Bounds on the lowest ²Σ⁺ and ⁴Σ⁺ levels of Li₃He⁸⁺ (line with spacings R, 2R and R, R = 1 bohr)

Three electrons move in the continuum around fixed nuclei: Li(1), Li(2), Li(3) and He lie on a line in that order, with spacings R, 2R and R, where R = 1. In atomic units Ĥ = h₁ + h₂ + h₃ + 1/r₁₂ + 1/r₁₃ + 1/r₂₃, with h = −∇²/2 − 3/r_Li(1) − 3/r_Li(2) − 3/r_Li(3) − 2/r_He. Energies omit the nuclear repulsion, 6/1 + 9/1 + 9/2 + 6/3 + 9/3 + 6/4 = 26. The point group is C∞v, of whose rotations about the z axis only multiples of 45° are used to sort the states. In each of the sectors ²Σ⁺ (totally symmetric) and ⁴Σ⁺, the levels are E₀ ≤ E₁ ≤ …, with each multiplet counted once. Enclose E₀.

Bounds are rounded outwards (lower ones and ρ down, upper ones up). Percentage gaps come from the printed numbers.

The simplest bound unites the centres. With the hydrogen-like g_A = −∇²/2 − 11/r_A, h = (3/11)g_Li(1) + (3/11)g_Li(2) + (3/11)g_Li(3) + (2/11)g_He, so dropping the repulsion and filling each g's shells gives at least −136.125 for doublets (1s² 2s) and −90.75 for quartets (1s 2s 2p). The states of h below −2.96 are counted by the eigenvalues above 1 of its Birman–Schwinger kernel. Expanding that in 2024 Sturmians, with a bound on the rest, shows that eigenvalue number 24 is at most 0.998, so there are only 23: 9×σ + 5×π + 2×δ. Gaussian orbitals |i⟩ approximate those, and 6×σ + 3×π more allow for correlation. Bounds on their residuals prove h ≥ Σ eᵢ|i⟩⟨i| − 2.96(1 − P), where P projects on all 35. These are the main ones used below, with their radius about the centre of charge, their mean inverse distance from each kind of centre (which shows where they sit) and their e:

orbital | √⟨r²⟩ | ⟨1/r_Li(1)⟩ | ⟨1/r_Li(2)⟩ | ⟨1/r_Li(3)⟩ | ⟨1/r_He⟩ | e
1σ | 1.31 | 1.71 | 2.48 | 0.44 | 0.30 | −10.154
2σ | 1.38 | 0.34 | 0.49 | 2.95 | 1.11 | −9.089
3σ | 1.61 | 2.47 | 1.79 | 0.42 | 0.29 | −8.254
4σ | 2.00 | 0.32 | 0.47 | 1.16 | 1.99 | −6.133
1π | 1.5 | 0.84 | 1.03 | 0.49 | 0.34 | −5.346
5σ | 1.5 | 0.55 | 0.94 | 1.00 | 0.68 | −5.129
1δ | 2.0 | 0.49 | 0.60 | 0.47 | 0.36 | −3.588

Without repulsion a configuration has its bare energy, the sum of its e. Bazley's projection restores part of the repulsion: by Cauchy–Schwarz, 1/r₁₂ is at least the operator that is (Q r₁₂ Q)⁻¹ on a set Q of orbital pairs and 0 elsewhere. One use of it is to split Ĥ into pairs, as half the sum of hᵢ + hⱼ + 2/rᵢⱼ. Each term is then above −18.404 (³Σ⁺) as a triplet and −18.407 (¹Σ⁺) as a singlet. That gives (3/4)(−18.404 − 18.407) ≥ −27.609 for doublets, which have on average 3/2 pairs of each kind, and (3/2)(−18.404) ≥ −27.606 for quartets, whose three pairs are all triplets. With the three projected repulsions kept together, a state with an electron outside P is only known to lie above the other two electrons' bound plus that electron's −2.96. That is a ceiling on the bounds, at −18.905 − 2.96 = −21.865 for doublets and −18.819 − 2.96 = −21.779 for quartets. With all pairs in Q, the sectors with the lowest bounds are:

sector | lowest configuration | bare | configurations | E₀ ≥
²Σ⁺ | (1σ)² 2σ | −10.154 − 10.154 − 9.089 = −29.397 | 2268 | −27.134
²Π | (1σ)² 1π | −10.154 − 10.154 − 5.346 = −25.654 | 2856 | −22.951
²Δ | (1σ)² 1δ | −10.154 − 10.154 − 3.588 = −23.896 | 1676 | ceiling
⁴Σ⁺ | 1σ 2σ 3σ | −10.154 − 9.089 − 8.254 = −27.497 | 946 | −25.745
⁴Π | 1σ 2σ 1π | −10.154 − 9.089 − 5.346 = −24.589 | 1336 | −22.908
⁴Δ | 1σ 2σ 1δ | −10.154 − 9.089 − 3.588 = −22.831 | 760 | ceiling

The next bare energies in ²Σ⁺ are (1σ)² 3σ at −28.562, 1σ (2σ)² at −28.332 and 1σ 2σ 3σ at −27.497. The next bare energies in ⁴Σ⁺ are 1σ 2σ 4σ at −25.376, 1σ 3σ 4σ at −24.541 and 1σ 2σ 5σ at −24.372. With Q limited to pairs of the lowest orbitals (55 s in all), the ceiling and the first two levels' bounds are:

orbitals | ²Σ⁺ ceiling | E₀ ≥ | E₁ ≥ | ⁴Σ⁺ ceiling | E₀ ≥ | E₁ ≥
2 | −22.042 | −27.357 | −27.337 | −21.799 | −27.094 | −24.973
3 | −21.982 | −27.285 | −26.152 | −21.789 | −25.851 | −24.963
4 | −21.981 | −27.272 | −26.124 | −21.783 | −25.836 | −23.953
7 | −21.954 | −27.243 | −26.084 | −21.782 | −25.817 | −23.792
11 | −21.938 | −27.223 | −26.061 | −21.781 | −25.801 | −23.783
23 | −21.930 | −27.213 | −26.049 | −21.780 | −25.790 | −23.761
28 | −21.900 | −27.178 | −25.992 | −21.780 | −25.767 | −23.746
35 | −21.865 | −27.134 | −25.943 | −21.779 | −25.745 | −23.722

For a normalized ψ of K symmetrized correlated Gaussians, λ = ⟨Ĥ⟩ is an upper bound and r = (Ĥ − λ)ψ is the residual. If λ < ρ ≤ E₁, then (Ĥ − E₀)(Ĥ − ρ) ≥ 0, which gives Temple's E₀ ≥ λ − ‖r‖²/(ρ − λ). Even with half its kinetic energy, h is certified to stay above −18.1. So with T the electrons' kinetic energy and any s > 0, Ĥ + c ≥ (T + s)/2 for c = 54.3 + s/2. Dividing the product by Ĥ + c discounts the residual's short wavelengths, and gives the weighted bound E₀ ≥ λ − μ(ρ + c)/(ρ − λ) for a certified μ ≥ 2⟨r|(T + s)⁻¹|r⟩. Both norms are rounded up far enough to cover the rounding of λ.

²Σ⁺ has ρ = −25.943, s = 10 and c = 59.3:

K | λ | ‖r‖² | μ | Temple's bound | weighted bound | seconds
4 | −26.180 | 65.6 | 0.918 | −303.0 | −155.386 | 0.4
8 | −26.531 | 51.9 | 0.435 | −114.8 | −51.209 | 0.8
16 | −26.725 | 40.8 | 0.208 | −78.9 | −35.598 | 2.0
32 | −26.802 | 24.7 | 0.0715 | −55.6 | −29.579 | 4.6
64 | −26.831 | 14.9 | 0.0213 | −43.7 | −27.632 | 15
128 | −26.839 | 7.78 | 0.00566 | −35.53 | −27.050 | 52
256 | −26.8410 | 4.27 | 0.00126 | −31.60 | −26.8879 | 200

In the last row ρ − λ = 0.8980, so the weighted bound subtracts 0.00126·33.357/0.8980 ≤ 0.0469.

⁴Σ⁺ has ρ = −23.722, s = 10 and c = 59.3:

K | λ | ‖r‖² | μ | Temple's bound | weighted bound | seconds
4 | −24.972 | 73.2 | 0.770 | −83.6 | −46.889 | 0.3
8 | −25.240 | 51.6 | 0.315 | −59.3 | −32.623 | 0.6
16 | −25.398 | 41.4 | 0.158 | −50.1 | −28.753 | 1.5
32 | −25.458 | 24.8 | 0.0519 | −39.8 | −26.522 | 4.4
64 | −25.479 | 14.4 | 0.0152 | −33.68 | −25.787 | 14
128 | −25.4853 | 7.75 | 0.00355 | −29.89 | −25.5570 | 52
256 | −25.4867 | 3.91 | 0.000791 | −27.71 | −25.5027 | 200

In the last row ρ − λ = 1.7647, so the weighted bound subtracts 0.000791·35.578/1.7647 ≤ 0.0160.

Here are the lower bounds together. In brackets is each one's gap to the best upper bound, relative to the ionization energy (the ion's ground energy, from a separate trial function, less this level's upper bound: −18.719 + 26.841 = 8.122 for ²Σ⁺) and the mean electron repulsion (1.746 for ⁴Σ⁺).

method | ²Σ⁺ | ⁴Σ⁺
united centres | −136.125 (1346%) | −90.75 (3738%)
bare | −29.397 (31%) | −27.497 (115%)
pairs | −27.609 (9.5%) | −27.606 (121%)
Bazley, 35 orbitals | −27.134 (3.6%) | −25.745 (15%)
Temple | −31.60 (59%) | −27.71 (127%)
weighted | −26.8879 (0.58%) | −25.5027 (0.92%)
E₀ ∈ | [−26.8879, −26.8410] | [−25.5027, −25.4867]

⁴Σ⁺ − ²Σ⁺ is in [1.3383, 1.4012], and the first row whose bound on ⁴Σ⁺ proves that order is "Bazley, 35 orbitals". Adding 26 for the centres puts ²Σ⁺ above −0.888, at least 12.612 above separated ground-state Li²⁺ + Li²⁺ + Li²⁺ + He²⁺ (−9/2 − 9/2 − 9/2 = −13.5). Adding 26 for the centres puts ⁴Σ⁺ above 0.497, at least 13.997 above separated ground-state Li²⁺ + Li²⁺ + Li²⁺ + He²⁺. The lowest doublet is ²Σ⁺, as the same methods give ²Π ≥ −22.951 and at least −21.865 in every other sector. The lowest quartet is ⁴Σ⁺, as the same methods give ⁴Π ≥ −22.908 and at least −21.779 in every other sector. The last trial functions have these means, which are not bounds (Σ runs over the electrons or their pairs, and equivalent centres are averaged):

state | kinetic energy | r₁₂ | Σ1/rᵢⱼ | Σ1/r_Li(1) | Σ1/r_Li(2) | Σ1/r_Li(3) | Σ1/r_He
²Σ⁺ | 12.513 | 2.04 | 2.193 | 4.044 | 4.866 | 3.772 | 1.750
⁴Σ⁺ | 14.807 | 2.17 | 1.746 | 4.446 | 4.632 | 3.770 | 1.749